He₂³⁺ along a magnetic field of 2.4e8 T

Nuclei of charges 2 and 2 are fixed on the z axis at −0.1 and 0.1, at distances r₁ and r₂ from the electron. In atomic units the nonrelativistic electron has H = ½(p + A)² − 500 − 2/r₁ − 2/r₂, with A = 500(−y, x, 0), so B = 1000, and the lowest Landau level is at 0. In the 3D continuum, enclose E, the lowest level with L_z = 0.

Bounds, including those on constants and percentages, are rounded outwards (lower ones down, upper ones up), as are the least and greatest depths. Gaps and percentages come from the printed numbers.

A share 0.17 of p²/2 holds the united charge's level n = 1 at −8/0.17, and lowers the Landau level by 500(1 − √0.83) ≈ 44.5, so E ≥ −91.6.

The Landau level n costs 1000n. Let Vₙ(z) be the attraction's element between levels 0 and n. A unit charge at the origin has V₀ = √500·g, with ζ = √500·|z| and g = √π exp(ζ²) erfc ζ. That peaks at √(500π) ≤ 39.7, where (Vₙ/V₀)² = 1/4, 9/64 and 25/256 for n = 1, 2, 3, and falls as 1/|z| − 0.001/|z|³. On n ≥ 1, a computed matrix norm gives 1/r ≤ 1.61n√B, so the attraction uses at most 4·1.61/√1000 ≤ 0.21 of those levels' cost. Completing the square on them puts E between the lowest levels of the 1D wells V₀ (of all the nuclei) and
  W = V₀ + Y/0.79,  Y = Σ Vₙχₙ over all n ≥ 1.
Freezing z gives χₙ = Vₙ/(1000n), and Schur's test allows the smoothed χₙ = (1000n + ½p_z²)⁻¹Vₙ. The table's Y is summed from unrounded Vₙ.
z | axial attraction | V₀ | V₁ | V₂ | frozen Y | smoothed Y
0 | 40.0 | 36.8 | 2.57 | 0.44 | 0.0067 | 0.010
0.1 | ∞ | 89.0 | 39.9 | 30 | 2.8 | 1.4
0.11 | 210 | 72.0 | 24.6 | 16 | 0.82 | 0.64
0.12 | 109 | 59.9 | 15.9 | 8.5 | 0.30 | 0.31
0.14 | 58.3 | 44.5 | 7.35 | 2.8 | 0.059 | 0.080
0.18 | 32.1 | 29.2 | 2.19 | 0.47 | 0.0049 | 0.0078
0.3 | 15.0 | 14.7 | 0.248 | 0.014 | 6.2e-5 | 7.3e-5
0.9 | 4.50 | 4.49 | 0.00586 | 2.4e-5 | 3.4e-8 | 3.5e-8

The nodes of u″ = −q²u, q² = 2(depth + ε), count the levels below ε. Take ε = −44.3 with the frozen W's greatest depth in each step, and ε = −32.6 with V₀'s least. Start from u′(0) = 0, by symmetry, and carry q and u′/u unrounded.
z | greatest | q | final u′/u | least | q | final u′/u
0 to 0.04 | 41.4 | 2.41i | 0.231 | 36.8 | 2.90 | −0.338
0.04 to 0.06 | 48.5 | 2.90 | 0.0628 | 41.3 | 4.17 | −0.691
0.06 to 0.079 | 61.3 | 5.83 | −0.585 | 48.3 | 5.60 | −1.31
0.079 to 0.091 | 75.5 | 7.90 | −1.35 | 60.8 | 7.51 | −2.02
0.091 to 0.102 | 92.6 | 9.83 | −2.45 | 74.2 | 9.12 | −3.00
0.102 to 0.113 | 87.9 | 9.34 | −3.51 | 67.8 | 8.39 | −3.91
0.113 to 0.13 | 68.8 | 7.00 | −4.62 | 51.1 | 6.08 | −4.86
0.13 to 0.15 | 51.4 | 3.77 | −5.40 | 39.3 | 3.66 | −5.69
0.15 to 0.18 | 39.5 | 3.10i | −6.10 | 29.2 | 2.61i | −6.61
0.18 to 0.24 | 29.3 | 5.48i | −6.76 | 19.4 | 5.14i | −8.24
Beyond 0.24 the depths 19.6 and 0 add a node if u′/u < −7.03 and −8.07. With 0 and 1 nodes in z > 0, −44.3 ≤ E ≤ −32.6.

With fine steps, and χ₁ to χ_N smoothed and used in the trial f(z)(|0⟩ + Σχₙ|n⟩):
N | lower | upper | gap/binding | seconds
0 | −38.41 | −38.08 | 0.86% | 0.5
1 | −38.36 | −38.21 | 0.39% | 0.5
3 | −38.336 | −38.251 | 0.22% | 0.4
10 | −38.331 | −38.264 | 0.18% | 0.5
40 | −38.329 | −38.267 | 0.16% | 0.4
Relative gaps use the electron's binding energy at the best upper bound, 38.267, or about 1040 eV. The adiabatic approximation, which keeps V₀ alone, has its level between −38.092 and −38.089. So the fine steps account for a gap of at most 0.0079%, and that approximation misses between 0.45% and 0.63% of the binding. The binding energy is overstated 2.4 times by the shared kinetic energy.

The adiabatic state has ⟨V₀⟩ ≈ 45.3 and √⟨z²⟩ ≈ 0.137 (uncertified), and rms distance from the axis √(2/1000) ≈ 0.0447.

At spacing R the nuclei repel with 4/R:
R | E from | to | total from | to
0.05 | −49.93 | −49.75 | 30.07 | 30.25
0.1 | −45.86 | −45.75 | −5.86 | −5.75
0.15 | −41.83 | −41.75 | −15.17 | −15.08
0.2 | −38.33 | −38.26 | −18.33 | −18.26
0.3 | −33.01 | −32.96 | −19.68 | −19.62
0.4 | −29.42 | −29.37 | −19.42 | −19.37
0.8 | −23.45 | −23.40 | −18.45 | −18.40
So the total has a local minimum between R = 0.2 and 0.4. A lone He⁺ with L_z = 0 has its lowest level between −20.29 and −20.26, below every total here.